Density-matrix conditions for [6]radialene in the extended Hubbard model

The molecule is C₁₂H₁₂, with the SMILES C=C1C(=C)C(=C)C(=C)C(=C)C1=C. Its 12 carbons, numbered in that order, have one π orbital each, and the 12 bonds are 1–2–3–4, 5–6, 7–8, 9–10, 11–12, 2–11, 3–5, 5–7, 7–9 and 9–11. The Hamiltonian is H = −Σ tᵢⱼhᵢⱼ + U Σ nᵢ↑nᵢ↓ + V Σ (nᵢ − 1)(nⱼ − 1), where hᵢⱼ = Σσ (c†ᵢσ cⱼσ + h.c.) hops along a bond. The hopping tᵢⱼ is 0.9 on 2–3, 2–11, 3–5, 5–7, 7–9 and 9–11, and 1.1 on the other bonds, with U = 3 and V = 0.5 on the bonds.

We bound E₀, the lowest energy of this finite lattice model with 12 π electrons and any spin, by minimizing ⟨H⟩ under conditions that every two-electron density matrix obeys. The dual solutions are verified in interval arithmetic.

Bounds are rounded outwards (lower ones down, upper ones up). Gaps, gains and their percentages come from the printed numbers.

The Hückel levels are ±2.321, ±1.638 (twice), ±0.738 (twice) and ±0.521, so 12 free electrons close a shell below a gap of 1.042. The best determinant found, which breaks spin symmetry with |n↑ − n↓| up to 0.65, gives E₀ ≤ −7.910 and a Lanczos vector of spin 0 over 853,776 determinants gives E₀ ≤ −9.234, a correlation energy of 1.324.

Averaged over spin rotations and the 12 permutations of the atoms that preserve H, the one- and two-electron density matrices have 532 distinct entries, which fix ⟨H⟩ and are tied by ⟨Σnᵢ⟩ = 12 and ⟨c†c(Σnᵢ − 12)⟩ = 0. Condition D asks for ⟨A†A⟩ ≥ 0 for every combination A of products cc, which gives blocks of 78 singlet and 66 triplet pairs. Alone, it lets all 66 electron pairs take the ground state of two electrons with the one-body terms divided by 11, after the products of charges are expanded. That energy is at least −0.6043 for a singlet and −0.5749 for a triplet, so E₀ ≥ 6 + 66×(−0.6043) = −33.8838. This puts 7.88 electrons in one orbital.

Q does the same for c†c†, and G for c†c less a constant, with 144 charge and 144 spin operators. T1 and T2 ask for ⟨A†A + AA†⟩ ≥ 0 with A made of ccc or of c†cc, in which three-electron terms cancel. Here their terms lie on at most two atoms or on one of the 18 connected triples. Symmetry splits the blocks further.

conditions | largest block | seconds | E₀ ≥ | gap/correlation energy
DQ | 26 | 1.4 | −11.137 | 144%
DG | 40 | 5.5 | −9.433 | 15%
DQG | 40 | 6.3 | −9.406 | 13%
DQG + T1 | 45 | 7.6 | −9.353 | 9.0%
DQG + T2 terms within a bond | 40 | 7.0 | −9.406 | 13%
DQG + T2 terms on any two atoms | 112 | 9.8 | −9.332 | 7.4%
DQG + T1 + T2 | 139 | 16 | −9.298 | 4.8%

The optima found violate the missing conditions by these lowest eigenvalues, for A with a unit vector of coefficients over distinct products of spin orbitals.

optimum | Q (singlet, triplet) | G (charge, spin) | T1 (spin ½, 3/2) | T2 (spin ½, 3/2)
D | −4.0, −4.0 | −20, −39 | −3.7, −2.3 | −21, −21
DQ | imposed | −0.98, −0.42 | −0.16, −0.058 | −0.81, −0.30
DG | −0.055, −0.012 | imposed | −0.018, −0.0044 | −0.026, −0.016
DQG | imposed | imposed | −0.014, −0.0027 | −0.021, −0.012
DQG + T1 | imposed | imposed | imposed | −0.0080, −0.0077

A most violated T2 operator at the DQG optimum has 0%, 55% and 45% of its weight on one, two and three atoms. Of the 0.108 that T1 and T2 gain together, T1 alone brings 49% and T2 within bonds 0%. Taking one block out of DQG lowers its unrounded bound by 1.014 for G's charge block, 0.204 for G's spin block, 0.021 for D's singlets, 0.021 for Q's singlets, 0.001 for D's triplets and 0.001 for Q's triplets. Some of the uncertified optimal moments compare with the symmetry-averaged trial state's as follows.

moment | DQ | DQG | all five | trial state
⟨n₁↑n₁↓⟩ | 0.099 | 0.122 | 0.125 | 0.128
⟨n₂↑n₂↓⟩ | 0.115 | 0.149 | 0.156 | 0.158
⟨h₁₂⟩ | 1.600 | 1.526 | 1.554 | 1.585
⟨h₂₃⟩ | 0.557 | 0.634 | 0.612 | 0.579
⟨S₁·S₂⟩ | −0.664 | −0.446 | −0.450 | −0.459
⟨S₂·S₃⟩ | −0.124 | −0.093 | −0.077 | −0.066
natural occupation 5 | 1.894 | 1.819 | 1.823 | 1.838
natural occupation 6 | 1.894 | 1.756 | 1.758 | 1.800
natural occupation 7 | 0.106 | 0.244 | 0.240 | 0.200
natural occupation 8 | 0.106 | 0.181 | 0.178 | 0.162

As the electron number N varies, the first three rungs give these lower bounds.

N | best determinant | trial spin | E₀ ≤ | DQ | DG | DQG | last gap/correlation energy
10 | −9.214 | 0 | −10.271 | −12.106 | −10.793 | −10.692 | 40%
11 | −8.576 | 1/2 | −9.822 | −11.819 | −10.381 | −10.269 | 36%
12 | −7.910 | 0 | −9.234 | −11.137 | −9.433 | −9.406 | 13%
13 | −5.576 | 1/2 | −6.822 | −8.819 | −7.560 | −7.269 | 36%
14 | −3.214 | 0 | −4.271 | −6.106 | −5.200 | −4.692 | 40%